Two-sided bounds on the π ionization energies of perylene

Perylene, C₂₀H₁₂, has the SMILES c1cc2cccc3c4cccc5cccc(c(c1)c23)c54, whose order numbers its heavy atoms. It is held planar, with these (y, z) in Å and their images under y → −y and z → −z: C1 (−2.42, −2.89), C2 (−1.23, −3.58), C3 (0, −2.88), C6 (2.43, −1.48), C7 (1.25, −0.74), C19 (0, −1.44). Hydrogens lie on the outer bisectors, with C–H = 1.09 Å. Ĥ is the Coulomb Hamiltonian of 4 of its 20 valence π electrons (128 electrons in all are frozen) in 12 orbitals: π₉² π₁₀² of Hartree–Fock (RHF) in 6-31G, and the 10 virtual π combinations closest to the STO-3G space. Its rounded integrals define a finite-basis problem, not the continuum one. Energies are in eV, with totals counted from E(RHF) = −764.135 Eh. The Fock levels are π₉ −8.69, π₁₀ −6.48, π₁₁ 2.99, π₁₂ 5.61 (12% each on C19 and C20), π₁₃ 5.76, π₁₄ 6.00, π₁₅ 6.14 (9% each on C19 and C20), π₁₆ 9.21, π₁₇ 9.63, π₁₈ 11.08, π₁₉ 12.93 (12% each on C12 and C3) and π₂₀ 14.81 (10% each on C19 and C20). Percentages are uncertified weights of orbitals on atoms and, below, of vectors in excitations i → a of the RHF determinant (only the largest are listed).

ψ is the lowest of 456 ¹Ag states (in D₂h). Bound the vertical ionization energies I₁ ≤ I₂ ≤ …, counted within each symmetry, to ²Au and ²B₂g states of C₂₀H₁₂⁺ in the same orbitals, with trial spaces of up to n + 1 holes and n particles (1h, 2h1p, …) and sharp floors under higher levels. Bounds are rounded outwards. Widths are taken from the printed bounds; other table entries, intermediate steps and diagnostics use unrounded values.

As exceptions, the intervals for I + ε and comparisons between bounds come from the printed numbers. In the tables, the Ritz value θ₁ is an upper bound, and so is rounded up.

A converged Temple bound fixes ψ's energy at −0.4222. Counted from there, Ritz values θ_j are upper bounds on I_j. Let W be the Gram matrix of their residuals, with W₁₁ = σ₁². Let β_m be level m + 1, rounded down after an untimed diagonalization and proved by a Cholesky factorization, so that I_(m+1) ≥ β_m. If θ_m < β_m, the eigenvalues of the m×m matrix θ_j δ_jk − W_jk/√((β_m − θ_j)(β_m − θ_k)) are lower bounds on I₁ to I_m (Lehmann; Temple for m = 1).

²Au has 143 states, beginning with 99% π₁₀ hole, 93% π₁₀² → π₁₄, 94% π₉ π₁₀ → π₁₃ and 88% π₉ π₁₀ → π₁₃, and β₁ = 14.71, β₂ = 16.59 and β₃ = 17.36. The bare π₁₀ hole has θ = 6.475 + 0.422, and 6.2% of its variance is from 2h1p terms; its largest part is 14% π₉ π₁₀² → π₁₃ π₁₄. At 2h1p, θ₁ = 6.870, θ₂ = 14.954, W₁₁ = 4.775, W₂₂ = 4.859 and |W₁₂| = 0.01787. Temple gives I₁ ≥ 6.870 − 4.775/(14.71 − 6.870) ≈ 6.26. For m = 2 the diagonal is 6.870 − 4.775/9.720 = 6.38 and 14.954 − 4.859/1.636 = 11.98, and the coupling 0.01787/√(9.720×1.636) = 0.00448, so I₁ ≥ 6.37 and I₂ ≥ 11.98.
space | size | ms | θ₁ | σ₁ | I₁ ≥ (m = 1) | I₁ ≥ (m = 2) | I₁ ≥ (m = 3) | I₂ without β₁
1h | 1 | 0.3 | 6.90 | 2.29 | 6.22 | – | – | –
2h1p | 11 | 0.3 | 6.88 | 2.19 | 6.26 | 6.37 | 5.18 | [11.98, 14.96]
3h2p | 61 | 0.5 | 6.6878 | 0.228 | 6.6812 | 6.6825 | 6.6828 | [13.81, 14.81]
At 3h2p, m = 3 is 1.3 times as tight as Temple. At 2h1p, m = 3 is 2.7 times looser than Temple.

²B₂g has 144 states, beginning with 98% π₉ hole, 94% π₁₀² → π₁₃, 86% π₉ π₁₀ → π₁₄ and 65% π₉ π₁₀ → π₁₄, and β₁ = 14.74, β₂ = 16.93 and β₃ = 17.20. The bare π₉ hole has θ = 8.691 + 0.422, and 8.2% of its variance is from 2h1p terms; its largest part is 13% π₉ π₁₀² → π₁₁². At 2h1p, Temple gives I₁ ≥ 9.065 − 2.315²/(14.74 − 9.065) ≈ 8.12.
space | size | ms | θ₁ | σ₁ | I₁ ≥ (m = 1) | I₁ ≥ (m = 2) | I₁ ≥ (m = 3)
1h | 1 | 0.2 | 9.12 | 2.45 | 8.04 | – | –
2h1p | 11 | 0.3 | 9.07 | 2.31 | 8.12 | 8.38 | −403
3h2p | 61 | 0.5 | 8.836 | 0.301 | 8.820 | 8.824 | 8.823
At 2h1p, m = 2 is 1.4 times as tight as Temple. At 2h1p, m = 3 is 430 times looser than Temple.

The best bounds, including those from β, compare with Koopmans' theorem (ε is the Fock level, as rounded) as follows, for the distinct tabulated levels enclosed to within 2 eV:
state | largest part | I | width/I | Koopmans' −ε | I + ε
1 ²Au | 99% π₁₀ hole | [6.6828, 6.6878] | 0.075% | 6.48 | [0.2028, 0.2078]
1 ²B₂g | 98% π₉ hole | [8.824, 8.836] | 0.14% | 8.69 | [0.134, 0.146]
2 ²Au | 93% π₁₀² → π₁₄ | [14.71, 14.81] | 0.68% | – | –